Error bounds on the quadrupole moment Θ_xx of chloranil

Chloranil, C₆Cl₄O₂, has the SMILES O=C1C(Cl)=C(Cl)C(=O)C(Cl)=C1Cl, whose order numbers its heavy atoms. It is held planar, with these (y, z) in Å and their images under y → −y and z → −z: O1 (2.67, 0), C2 (1.45, 0), C3 (0.67, 1.28), Cl4 (1.60, 2.70). Ĥ is the Coulomb Hamiltonian of 16 π electrons (104 more are frozen) in 11 orbitals: π₁² π₂² π₃² π₄² π₅² π₆² π₇² π₈² of Hartree–Fock (RHF) in 6-31G, and the lowest 3 of the 4 virtual π combinations closest to the STO-3G space. Its rounded integrals define a finite-basis problem, not the continuum one. Energies are in mEh, with totals counted from E(RHF) = −2214.513 Eh. The Fock levels are π₁ −677 (14% each on C2 and C7), π₂ −607 (23% each on O1 and O8), π₃ −598, π₄ −540 (16% each on O1 and O8), π₅ −525, π₆ −514, π₇ −417 (11% each on O1 and O8), π₈ −402, π₉ 8 (17% each on O1 and O8), π₁₀ 155 and π₁₁ 194 (30% each on C2 and C7). Percentages are uncertified weights of orbitals on atoms and, below, of vectors in excitations i → a of the RHF determinant (only the largest are listed).

ψ is the lowest of 2335 ¹Ag states (in D₂h), and A is the quadrupole moment Θ_xx, ½Σq(3x² − r²) over all charges q, about the centre of nuclear charge (in ea₀²). Operators are projected on these states. Atomic orbitals are the valence STO-3G functions, projected on all valence π orbitals, inactive ones included, and Löwdin-orthogonalized. Enclose ⟨A⟩ in ψ from the means E, a and standard deviations σ, Δ of Ĥ, A in trial states φ: the normalized Møller–Plesset wavefunctions through a given order. A sharp floor under the second level may be used. Bounds are rounded outwards. Widths are taken from the printed bounds; other table entries, intermediate steps and diagnostics use unrounded values.

As an exception, ratios quoted in the text come from the printed numbers. Bounds on sin θ are rounded up, and the worst-case cos θ down.

The one-electron matrix of A has the rounded eigenvalues 1.65, 2.17, 2.49, 2.99, 3.03, 11.11, 12.09, 15.8, 16.09, 16.18, 16.25, and the nuclei and frozen electrons add −158.20. Filling the unrounded ones from either end with 8 pairs gives A₋ = −55.6 ≤ A ≤ A₊ = 28.9. Shell by shell, RHF gives −158.197 (nuclei and frozen electrons) + 2×5.197 (π₁) + 2×8.082 (π₂) + 2×9.103 (π₃) + 2×11.933 (π₄) + 2×15.027 (π₅) + 2×14.827 (π₆) + 2×9.902 (π₇) + 2×9.313 (π₈) ≈ 8.57. The determinant's Δ² = 2×4.73² (π₂ → π₉) + 2×3.64² (π₄ → π₁₁) + 2×3.57² (π₅ → π₁₀) + 2×1.86² (π₁ → π₁₁) + 2×1.41² (π₇ → π₁₁) + 2×1.09² (π₆ → π₉) ≈ 10.5², and its σ² = 258² is 12% π₂ π₄ → π₉ π₁₁, 8.3% π₁ π₂ → π₉ π₁₁ and 6.1% π₇ π₈ → π₉ π₁₀. The second ¹Ag level (17% π₇² → π₉²), rounded down, is β = 217. A verified Cholesky factorization of Ĥ − β plus a rank-one term proves that only ψ lies below it (this step needs the whole matrix, and is not timed below).

Write ψ = φ cos θ + χ sin θ, with χ ⊥ φ. Any admixture of levels above β adds to the spread of φ's energy, so (Temple, Eckart) tan θ ≤ σ/(β − E), which for order 1 is 107.6/(217 + 69.4): at worst, sin θ = 0.352 and cos θ = 0.9359. If B ⪰ 0 has mean b in φ, Cauchy–Schwarz gives ⟨B⟩ ≥ ⟨ψ|B|φ⟩²/b ≥ (b cos θ − Δ sin θ)²/b for a positive bracket (Weinhold). Here a = 8.52 and Δ = 9.619. For B = A + 55.6 the bracket is 64.12×0.9359 − 9.619×0.352 = 56.62, so ⟨A⟩ ≥ −55.6 + 56.62²/64.12 ≈ −6. For B = 28.9 − A the bracket is 20.38×0.9359 − 9.619×0.352 = 15.69, so ⟨A⟩ ≤ 28.9 − 15.69²/20.38 ≈ 16.9.

The same steps for each trial state, with the milliseconds taken to find it, give:
φ | dimension | ms | E | σ | a | Δ | sin θ ≤ | lower | upper
RHF | 1 | <0.1 | 0.0 | 258 | 8.57 | 10.5 | 0.766 | −38.4 | 27.7
order 1 | 92 | 5 | −69.4 | 108 | 8.52 | 9.62 | 0.352 | −5.6 | 16.9
order 2 | 1261 | 10 | −81.5 | 53.6 | 8.25 | 9.35 | 0.177 | 3.0 | 12.1
order 3 | 2335 | 15 | −84.3 | 28.6 | 8.11 | 9.22 | 0.0947 | 5.8 | 10.0
order 4 | 2335 | 19 | −85.1 | 15.4 | 8.04 | 9.16 | 0.0510 | 6.9 | 9.1
order 6 | 2335 | 28 | −85.4 | 4.46 | 8.00 | 9.12 | 0.0148 | 7.72 | 8.28
order 8 | 2335 | 37 | −85.4 | 1.34 | 7.99 | 9.11 | 0.00444 | 7.91 | 8.08

The RHF value, 8.571, is first excluded by order 6, and order 8 proves that correlation in this space lowers ⟨A⟩ by 0.49 to 0.67 ea₀². ⟨A⟩ is positive, as order 2 is the first to prove. The width at order 8 is 29% of 0.581, the distance from RHF's 8.571 to the uncertified true 7.990.

Diagonalization (uncertified) gives E₀ = −85.38 and ⟨A⟩ = 7.990, and locates the slack. For some of the trial states, the table compares the bound on sin θ that an exact E₀ would allow with the true value, and then shows what the error χ is made of and how much it changes ⟨A⟩:
φ | E − E₀ | Eckart's √((E − E₀)/(β − E₀)) | true sin θ | χ | unsigned cosine of χ and (A − a)φ | linear term, sin 2θ ⟨χ, Aφ⟩ | ⟨A⟩ − a
order 1 | 16 | 0.23 | 0.16 | 71% doubles | 0.18 | −0.55 | −0.53
order 2 | 3.8 | 0.12 | 0.082 | 56% doubles | 0.17 | −0.26 | −0.26
order 3 | 1.0 | 0.059 | 0.043 | 50% doubles | 0.15 | −0.12 | −0.12
order 4 | 0.30 | 0.032 | 0.023 | 51% doubles | 0.13 | −0.054 | −0.055
order 6 | 0.027 | 0.0095 | 0.0073 | 57% doubles | 0.11 | −0.015 | −0.015

At order 2, the bound on sin θ is 2.2 times the truth: it allows for an error only 302 above E₀, while the root-mean-square excitation is 656. For order 2, (A − a)φ is 91% singles and χ mainly doubles, and taking the two as parallel overstates the linear term 5.9-fold.

With order 8's sin θ ≤ 0.00444, other observables are bounded too:
observable | range | RHF | a | Δ | lower | upper
π population of Cl6, the number of electrons in its atomic orbital, averaged over its D₂h images | [0.48, 1.99] | 1.9335 | 1.9383 | 0.109 | 1.9372 | 1.9393
kinetic energy, ½Σp² over the 16 active electrons (in Eh) | [27.1, 37.5] | 29.476 | 29.599 | 1.34 | 29.586 | 29.611